Casimir inequalities for a spin-½ Heisenberg strip with two sites and one square per cell

Each cell n ∈ ℤ has spins aₙ and bₙ of length ½ (ħ = 1), and

H = Σₙ [aₙ·bₙ + bₙ·aₙ₊₂ + aₙ·aₙ₊₁].

Bound the ground-state energy per cell, e, in exact rationals by adding angular momenta.

Bounds and percentage ranges are rounded outwards (lower ends down, upper ends up), but a fraction's decimal after ≈ is rounded to the nearest. The gap and percentages come from the printed bounds.

Averaged over n, let x = ⟨aₙ·bₙ + bₙ·aₙ₊₂⟩/2 and y = ⟨aₙ·aₙ₊₁⟩, so that e = 2x + y. A block here is two groups of spins, with one coupling inside each and one between them. The pairs in a group of total length A add up to [A(A + 1) − Σs(s + 1)]/2, and groups of lengths A ≥ B have a scalar product in [−B(A + 1), AB]. A block's lowest level, averaged over its images under the lattice's symmetries, is a linear inequality on the means, and a linear program combines these.

Single bonds give x ≥ −3/4 and y ≥ −3/4, so e ≥ −3/2 − 3/4 = −9/4 = −2.25.

Blocks of three spins:
- b₁·(a₁ + a₃) ≥ −½×(1 + 1), so x ≥ −1/2 (the last optimum had −3/4).
- a₁·(b₁ + a₂) ≥ −½×(1 + 1), so x + y ≥ −1 (was −3/2).
Then e = x + (x + y) ≥ −1/2 − 1 = −3/2 = −1.5. An optimal point is x = −1/2, y = −1/2.

Blocks of four spins:
- a₃·(b₁ + a₂ + b₃) ≥ −½×(3/2 + 1), so 2x + y ≥ −5/4 (was −3/2).
Then e = (2x + y) ≥ −5/4 = −1.25. An optimal point is x = −5/12, y = −5/12. Such blocks of five or six gain nothing in x and y alone.

All two-group blocks of up to six among seven consecutive spins (ordered a₁, b₁, a₂, …), with 10 unknowns, stay at −5/4.

From above, take products of blocks in which two groups at full length are coupled to their least total spin. The projection theorem gives the moments, and a bond between blocks has their product. Periods of 1, 2, 3 and 4 cells were searched.
- Single spins, repeated every two cells: point a₁, b₂ up and b₁, a₂ down. Then x = −1/4 and y = −1/4, so e ≤ −3/4 = −0.75.
- Pairs: nothing lower was found.
- Up to five spins, repeated every four cells: couple b₁ + a₂ + b₃ (spin 3/2) with a₃ to total spin 1, pointing down, so that, for example, ⟨b₁·a₃⟩ = −5/12, ⟨bᶻ₁⟩ = −5/12 and ⟨aᶻ₃⟩ = 1/4; likewise b₂ + b₄ + a₅ with a₄, pointing up. Then x = (−4×25/144 − 4×5/12)/8 = −85/288 and y = (−25/144 − 2×5/12 − 1/16)/4 = −77/288, so e ≤ −247/288 ≈ −0.8576.

Numerically, weighted clusters of 13 spins certify e ≥ −1.114 (3 s for the best cluster tried), and a matrix-product state of bond dimension 32 certifies e ≤ −1.087 (1 s). The gap between the rational bounds −5/4 and −247/288 is 0.392, about 36% of |e| ≈ 1.087. By the numerical bounds, the rational lower bound's own error is 34 to 42% of that gap.

The matrix-product state has x = −0.397 and y = −0.293 (uncertified).

With coupling J on the y bonds, e = 2x + Jy. Other blocks then matter too:
- a₃·(b₁ + a₂ + b₃ + a₄) ≥ −½×(2 + 1), so x + y ≥ −3/4.
- a₂·(a₁ + a₃) ≥ −½×(1 + 1), so y ≥ −1/2.

J | optimal x, y | e ≥
0 to 2 | −1/2, −1/4 | −1 − (1/4)J
2 to 4 | −1/4, −1/2 | −1/2 − (1/2)J